Closed-form bounds for a C₂₄H₁₆ hydrocarbon with five hexagons in the Hubbard model

The molecule is C₂₄H₁₆, with the SMILES C=C1C=CC2=CC=C3C=CC(=CC4=CC=CC=C4)C4=CC=C1C2=C34. Its 24 carbons, numbered in that order, have one π orbital each, and the 28 bonds are 1–2–…–18, 19–20–21–22–23–24, 2–22, 5–23, 8–24, 11–19, 13–18 and 19–24. The Hamiltonian is H = −t Σ hᵢⱼ + U Σ nᵢ↑nᵢ↓, where hᵢⱼ = Σσ (c†ᵢσ cⱼσ + h.c.) hops along a bond. Here t = 1 and U = 8, so energies are in units of t.

We bracket E₀, the lowest energy of this finite lattice model with 24 π electrons, from the bond graph and its spectrum. Working figures are rounded, while bounds come from interval arithmetic.

Bounds are rounded outwards (lower ones down, upper ones up), and working figures to the nearest. Gaps and percentages come from the printed bounds, and a percentage after “at least” is rounded down.

The graph is bipartite, with the 12 atoms 1, 3, 5, 7, 9, 11, 13, 15, 17, 20, 22 and 24 on one sublattice and 12 on the other, so by Lieb's theorem the ground state has spin 0. Its adjacency matrix A has no zero eigenvalues, and the eigenvalues are ±x, where y = x² solves y¹² − 28y¹¹ + 337y¹⁰ − … + 36 = 0. So x = 2.56733, 2.20701, 2.03791, 1.83954, 1.52597, 1.41421, 1.15632, 1 (twice), 0.91776, 0.67820 and 0.18186. Dropping the repulsion gives E₀ ≥ −2Σx ≥ −33.053.

Langer and Mattis's bound splits H − 48 by spin, into two copies of Tσ + 2Σsᵢ(nᵢσ − ½), where Tσ is one spin's hopping and sᵢ = 2nᵢ,−σ − 1 = ±1 is conserved. With s the diagonal matrix of those signs, each is at least −½tr√(A² + 4 − 2(As + sA)). Changing sign on one sublattice reverses only the last term, so by concavity it can be dropped:
E₀ ≥ 48 − tr√(A² + 4) ≈ 48 − 2(3.2544 + 2.9784 + 2.8554 + 2.7173 + 2.5157 + 2.4495 + 2.3102 + 2×2.2361 + 2.2005 + 2.1119 + 2.0083) = −11.7476, and the certified bound is E₀ ≥ −11.748.

Counting closed walks avoids the eigenvalues. From tr A² = 56, Jensen's inequality gives E₀ ≥ 48 − 24√(7/3 + 4) ≥ −12.399. The graph has 28 bonds, 41 two-bond paths, 60 three-bond paths, nine three-armed stars and five 6-cycles, so tr A⁴ = 2×28 + 4×41 = 220 and tr A⁶ = 2×28 + 12×41 + 6×60 + 12×9 + 12×5 = 1076. The Gauss rule with these moments of y = x² has nodes at the roots of 134y² − 844y + 741, 1.0545 and 5.2440, with weights 16.6741 and 7.3259. It can only overestimate √(y + 4), whose fourth derivative is negative, so E₀ ≥ −11.761, which recovers 98% of the 0.651 that Jensen lost.

For upper bounds, let the two spins fill the negative levels of −A with opposite staggered potentials ±Δ. At Δ = 3.7, with ω = √(x² + Δ²), each eigenvalue ±x contributes −x²/ω to the hopping energy and Δ/ω to the total staggered moment.

x | eigenvalues | ω | x²/ω | Δ/ω
2.56733 | 2 | 4.5035 | 1.4636 | 0.8216
2.20701 | 2 | 4.3082 | 1.1306 | 0.8588
2.03791 | 2 | 4.2241 | 0.9832 | 0.8759
1.83954 | 2 | 4.1321 | 0.8189 | 0.8954
1.52597 | 2 | 4.0023 | 0.5818 | 0.9245
1.41421 | 2 | 3.9611 | 0.5049 | 0.9341
1.15632 | 2 | 3.8765 | 0.3449 | 0.9545
1.00000 | 4 | 3.8328 | 0.2609 | 0.9654
0.91776 | 2 | 3.8121 | 0.2209 | 0.9706
0.67820 | 2 | 3.7616 | 0.1223 | 0.9836
0.18186 | 2 | 3.7045 | 0.0089 | 0.9988

The hopping energy is −13.4036, and the moment per atom is m = 0.92905. Each atom's double occupancy is (1 − mᵢ²)/4, and uneven moments only lower the total, so this spin-density wave's repulsion is at most 48(1 − m²) ≈ 6.5696, and E₀ ≤ −6.833. A self-consistent unrestricted determinant reaches −6.845, with |n↑ − n↓| = 0.97 (1), 0.94 (3, 4, 6, 7, 9, 10, 12, 14, 15, 16, 17, 18, 20, 21) and 0.91 (2, 5, 8, 11, 13, 19, 22, 23, 24) on the atoms in brackets.

A product of singlets puts the six-electron ground state on the hexagons {2, 3, 4, 5, 22, 23}, {8, 9, 10, 11, 19, 24} and {13, 14, 15, 16, 17, 18} (at most −2.0481 each) and the two-electron one on 6–7 and 20–21 (4 − √20 = −0.4721 each), and leaves one electron on each of atoms 1 and 12. The other eight bonds average to zero, so E₀ ≤ −7.088.

With the product of singlets, −11.748 ≤ E₀ ≤ −7.088, a gap of 66% of that state's binding energy from separate atoms. A matrix-product state of bond dimension 200 reaches −8.774, so at least 36% of that gap is on the upper side. The ground state is also a trial state at any other U′, with energy E₀ + (U′ − 8)D, where D = Σ⟨nᵢ↑nᵢ↓⟩. Langer and Mattis's bound is −18.076 at U′ = 4 and −5.804 at U′ = 18.5, so (−5.804 + 8.774)/10.5 ≤ D ≤ (−8.774 + 18.076)/4. The mean double occupancy D/24 therefore lies between 0.011 and 0.097.